A four-state model of the dipole moment μ_z of CN⁻, bounded by hand

CN⁻ has a bond of 1.17 Å, with z pointing from C to N. Take the Coulomb Hamiltonian Ĥ of 8 electrons (6 more are frozen) in 8 orbitals: 4σ² 1π⁴ 5σ² of Hartree–Fock (RHF) in aug-cc-pVDZ, and the span of their 4 most occupied MP2 natural virtuals. A is the dipole moment μ_z, Σqz over all charges q, about the centre of nuclear charge (in D).

Keep only the RHF determinant Φ and the normalized parts 1π² → 2π² of ĤΦ, 1π → 2π of AΦ and 1π 5σ → 2π 7σ of ĤΦ. In that order, rounding defines a finite model. With rows separated by semicolons, the energy above Φ's, in 0.01 Eh, is
H = [0, 30, 0, 19; 30, 134, 4, 23; 0, 4, 79, 2; 19, 23, 2, 196],
and A = 0.411 + 0.1B, with
B = [0, 0, 53, 0; 0, 23, 64, 0; 53, 64, 11, 8; 0, 0, 8, −31].
Enclose ⟨B⟩ in the lowest eigenvector ψ of H, whose eigenvalue is E₀. Bounds are rounded outwards.

The bounds on s² and 2sΔ, and the second proof's energy U, are rounded up before they are used. Widths and the percentage come from the printed numbers.

Without its first row and column, H has Gershgorin discs that start at 134 − 4 − 23 = 107, 79 − 4 − 2 = 73 and 196 − 23 − 2 = 171. By interlacing, its second eigenvalue is at least β = 73. The discs of B give −114 ≤ B ≤ 136. A trial vector with mean energy U and variance σ² is within an angle of ψ whose sine s obeys s² ≤ σ²/(σ² + (β − U)²). If B has mean b and variance Δ² in it, splitting ψ along and across it gives b − 2sΔ − s²(b + 114) ≤ ⟨B⟩ ≤ b + 2sΔ + s²(136 − b).

Φ itself has U = b = 0, σ² = 30² + 19² = 1261 and Δ² = 53² = 2809. So s² ≤ 1261/(1261 + 73²) ≈ 0.192, 2sΔ ≤ 46.5, and ⟨B⟩ lies in [−69, 73].

First-order perturbation theory gives (1, −30/134, 0/79, −19/196), and 20 times that rounds to v = (20, −4, 0, −2). Then v·v = 420, Hv = (−158, 18, −20, −104) and Bv = (0, −92, 788, 62), so U = −3024/420 ≈ −7.2000, σ² = 36504/420 − U² ≈ 35.074, b = 244/420 ≈ 0.581 and Δ² = 633252/420 − b² ≈ 1507. So s² ≤ 35.074/(35.074 + 80.2²) ≈ 0.00543, 2sΔ ≤ 5.73, and ⟨B⟩ lies in [−6, 8].

Correcting each entry but the first by its residual over H_ii − U gives (20, −4 + 10.8/141.2, 20/86.2, −2 + 118.4/203.2), and 5 times that rounds to v = (100, −20, 1, −7). Then v·v = 10450, Hv = (−733, 163, −15, 70) and Bv = (53, −396, 3975, 225), so U = −77065/10450 ≈ −7.3746411, σ² = 568983/10450 − U² ≈ 0.062802, b = 15620/10450 ≈ 1.495 and Δ² = 16010875/10450 − b² ≈ 1530. So s² ≤ 0.062802/(0.062802 + 80.375²) ≈ 9.73×10⁻⁶, 2sΔ ≤ 0.245, and ⟨B⟩ lies in [1.24, 1.75].

A second proof needs no gap. If H + λB − L is positive, its mean in ψ gives λ⟨B⟩ ≥ L − E₀ ≥ L − U, with U = −7.37464 from the last v. Each L is just under the lowest eigenvalue of H + λB, found numerically, at the best of 12 round λ of each sign. For λ = 0.005 and L = −7.3676 that matrix is [7.3676, 30, 0.265, 19; 30, 141.4826, 4.32, 23; 0.265, 4.32, 86.4226, 2.04; 19, 23, 2.04, 203.2126]. Eliminating from the last row up, exactly but shown rounded, leaves [5.591135, 27.849543, 0.074264; 27.849543, 138.879415, 4.089109; 0.074264, 4.089109, 86.402121], then [5.591072, 27.846028; 27.846028, 138.685892], and finally 5.591072 − 27.846028²/138.685892 ≈ 1×10⁻⁵. All pivots are positive, so ⟨B⟩ ≥ (−7.3676 + 7.37464)/0.005 = 1.408.

For λ = −0.005 and L = −7.3833 that matrix is [7.3833, 30, −0.265, 19; 30, 141.2683, 3.68, 23; −0.265, 3.68, 86.3283, 1.96; 19, 23, 1.96, 203.5383]. Eliminating from the last row up, exactly but shown rounded, leaves [5.609678, 27.852984, −0.447963; 27.852984, 138.669281, 3.458518; −0.447963, 3.458518, 86.309426], then [5.607353, 27.870934; 27.870934, 138.530694], and finally 5.607353 − 27.870934²/138.530694 ≈ 1×10⁻⁵. All pivots are positive, so ⟨B⟩ ≤ (−7.3833 + 7.37464)/(−0.005) = 1.732.

The second proof's interval is 1.6 times narrower than the first proof's best. Together they put ⟨B⟩ in [1.408, 1.732], and this model's ⟨A⟩ in [0.5518, 0.5842] D. Diagonalization (uncertified) gives E₀ = −7.37500, a second eigenvalue of 78.8 against β = 73, and ⟨B⟩ = 1.570, of whose size the width is 21%. With all ¹A₁ states of these orbitals, ⟨A⟩ would be 0.57; the bounds cover neither the truncation nor the rounding.